Weighted clusters for the spin-1/2 Heisenberg model on the pendant-spin hyperhoneycomb lattice, J = (0.8, 0.3, 1)

Spins 1/2 sit on the infinite hyperhoneycomb lattice with one extra site hanging from every site. Its 3D cell has eight sites (A1 to A4, B1 to B4), and A2(0,1,0) is A2 shifted by (0,1,0) cells. Each cell's ten bonds form three symmetry classes:
class 1, J₁ = 0.8: A1–A3, A2–A4 (making dimers)
class 2, J₂ = 0.3: A1–A2, A1–A2(0,1,0), A3–A4(0,0,1), A3–A4(−1,0,1) (making chains)
class 3, J₃ = 1: A1–B1, A2–B3, A3–B4, A4–B2 (to the pendant sites, making dimers)
H = Σ J Sᵢ·Sⱼ counts each bond once, with ħ = 1. Bound the ground-state energy per site, e.

Bounds are rounded outwards (lower ones down, upper ones up). Unless stated otherwise, gaps and percentages come from the printed numbers.

Let c₁, c₂, c₃ be the means of ⟨S·S⟩ over each class. Then e = 0.2 c₁ + 0.15 c₂ + 0.5 c₃. Adding angular momenta shows c₃ ≥ −3/4 on a bond, c₁ + c₃ ≥ −1 on a two-arm star (A1, A3, B1) and c₂ + c₃ ≥ −1 on a two-arm star (A1, A2, B1). Multiplying by 0.15, 0.2 and 0.15 and summing gives e ≥ −0.4625.

Any state bounds e from above. These repeat a unit along the given cell vectors, perhaps with commuting or disjoint gates on top, so that interval arithmetic can evaluate them on the infinite lattice.
optimized unit | repeated by | e ≤
eight unentangled spins | (1,0,0) (0,1,0) (0,0,1) | −0.2125 + 10⁻⁶
eight spins with 10 commuting gates exp(−iθSᶻSᶻ), one a bond, in local axes | (1,0,0) (0,1,0) (0,0,1) | −0.375 + 10⁻⁶
one 16-site cluster | (1,1,−2) (1,0,0) (0,1,0) | −0.3945
one 16-site cluster joined by four 4-site gates | (1,1,−2) (1,0,0) (0,1,0) | −0.3964

For Anderson's cluster bound, spread one cell's total couplings, 1.6 for c₁, 1.2 for c₂ and 4 for c₃, over the matching terms in a cluster, to make an operator W. Averaged over its symmetry copies, ⟨W⟩ = 8e in the ground state, so e ≥ λ/8 for its lowest eigenvalue λ. The weights can be tuned, and other terms added with weights that cancel over equivalent places, since neither changes that average. These are six of 48 clusters tried with tuned weights, each the best trade-off of bound and simplicity in its size range, except V, picked as a weaker contrast:
I, A1 with its four neighbours and one further site: A1, A3, B1, B4, A2, A2(0,1,0)
II, A1 with its four neighbours and three further sites: A1, A3, B1, B4, A2, A2(0,1,0), B3, B3(0,1,0)
III, A1 with its four neighbours and five further sites: A1, A3, B1, B4, A2, A2(0,1,0), B3, B3(0,1,0), A4(0,0,1), A4(−1,0,1)
IV, a class-1 bond with its six neighbours and four further sites: A1, A3, B1, B4, A2, A2(0,1,0), A4(0,0,1), A4(−1,0,1), B3, B2(0,0,1), B3(0,1,0), B2(−1,0,1)
V, a class-1 bond with five of its six neighbours and six further sites: A1, A3, B1, A2, A2(0,1,0), A4(0,0,1), A4(−1,0,1), B2(0,0,1), B2(−1,0,1), B3, B3(0,1,0), A3(1,0,0), A3(−1,0,0)
VI, a class-1 bond with its six neighbours and eight further sites: A1, A3, B1, B4, A2, A2(0,1,0), A4(0,0,1), A4(−1,0,1), B3, B2(0,0,1), B3(0,1,0), B2(−1,0,1), A4, A2(0,0,1), A4(0,1,0), A2(−1,0,1)

The table has certified lower bounds on e, with the number of free weights in brackets. The gap is from a row's best bound to the best trial state's energy, relative to that energy's magnitude, 0.3964.
cluster | sites | bonds by class | equal weights | tuned weights | added pair terms | added four-site terms | gap | seconds
I | 6 | 1+2+2 | −0.4054 | −0.4013 (1) | −0.4013 (2) | none free | 1.2% | <0.1
II | 8 | 1+2+4 | −0.4227 | −0.4006 (2) | −0.4005 (4) | none free | 1.0% | 0.1
III | 10 | 1+4+4 | −0.4224 | −0.3992 (3) | −0.3986 (9) | −0.3986 (47) | 0.55% | 0.6
IV | 12 | 1+4+6 | −0.4393 | −0.3988 (1) | −0.3986 (2) | none free | 0.55% | 0.5
V | 13 | 1+6+5 | −0.4667 | −0.4028 (4) | −0.3987 (14) | not run | 0.58% | 3
VI | 16 | 5+4+6 | −0.4022 | −0.3981 (2) | −0.3979 (6) | not run | 0.38% | 21
On VI, tuned weights close 71% of the gap from −0.4022 and added pair terms 3.4%.

Number the sites of III from 1 to 10. Each row's terms share its weight evenly.
for | terms | equal weight | mean in a ground state of that W | tuned weight
c₁ | 1–2 | 1.6 | −0.404 | 1.6
c₂ | 1–5, 1–6 | 0.6 | −0.053 | 0.8
c₂ | 2–9, 2–10 | 0.6 | −0.156 | 0.4
c₃ | 1–3 | 1 | −0.572 | 2.4
c₃ | 2–4 | 1 | −0.543 | 1.5
c₃ | 5–7, 6–8 | 2 | −0.746 | 0.1
Equal weights let c₃ be −0.746 on 5–7 but −0.543 on the equivalent 2–4. Tuning gives these two terms the weights 0.050 and 1.5, and both means become −0.692 in a mixture of the tuned W's lowest states. For total Sᶻ = 0, 1, 2, 3, 4, W's lowest levels are −3.1929, −3.1929, −3.1448, −3.0891, −1.7786, and no other sector goes below the least of them. With these rounded weights, interval Cholesky factorization proves W ≥ −3.1929, so e ≥ −0.3992.

That optimum still tells apart operators that the lattice makes equivalent. Added terms equalize the sets (a) and (b) in turn, each the best of up to four tried, using three of the six further free weights.
set | added terms | mean just before its turn | weight
(a) | S·S on 5–6 | 0.121 | −0.02
(a) | S·S on 9–10 | 0.250 | 0.02
(b) | S·S on 1–7, 1–8 | 0.072 | −0.66
(b) | S·S on 3–5, 3–6 | 0.077 | 0.4
(b) | S·S on 4–9, 4–10 | 0.077 | 0.26
The six earlier weights are now 1.6, 0.4, 0.8, 1.98, 1.92, 0.1. With this rounding, W ≥ −3.1892, so e ≥ −0.3987, a gain of 0.0005. With unrounded weights, the two steps bring 64% and 36% of the gain. The table's −0.3986 comes from a separate certificate, with all nine free weights tuned to seven decimals.

The best lower bound is the table's entry for VI with added pair terms, whose certificate isn't printed. So −0.3979 ≤ e ≤ −0.3964. Quantum Monte Carlo on 1152 sites at temperature 1/40 gives an uncertified −0.3972 ± 0.0001.

Retuning cluster IV, without added terms, at other values of J₁ gives these bounds, beside its uncertified means:
J₁ | e ≥ | c₁ | c₂ | c₃
0.2 | −0.3810 | −0.04 | −0.07 | −0.74
0.4 | −0.3843 | −0.09 | −0.07 | −0.73
0.6 | −0.3902 | −0.14 | −0.08 | −0.71
1 | −0.4103 | −0.26 | −0.09 | −0.66
1.2 | −0.4248 | −0.32 | −0.09 | −0.63
1.6 | −0.4617 | −0.42 | −0.10 | −0.56
Used as a trial state at another J₁, the original ground state has energy e + (0.25 c₁)(J₁ − 0.8), which can't be below that row's bound. Since e ≤ −0.3964, J₁ = 1 gives c₁ ≥ (−0.4103 + 0.3964)/0.05 ≥ −0.278 and J₁ = 0.6 gives c₁ ≤ (−0.3902 + 0.3964)/(−0.05) ≤ −0.124.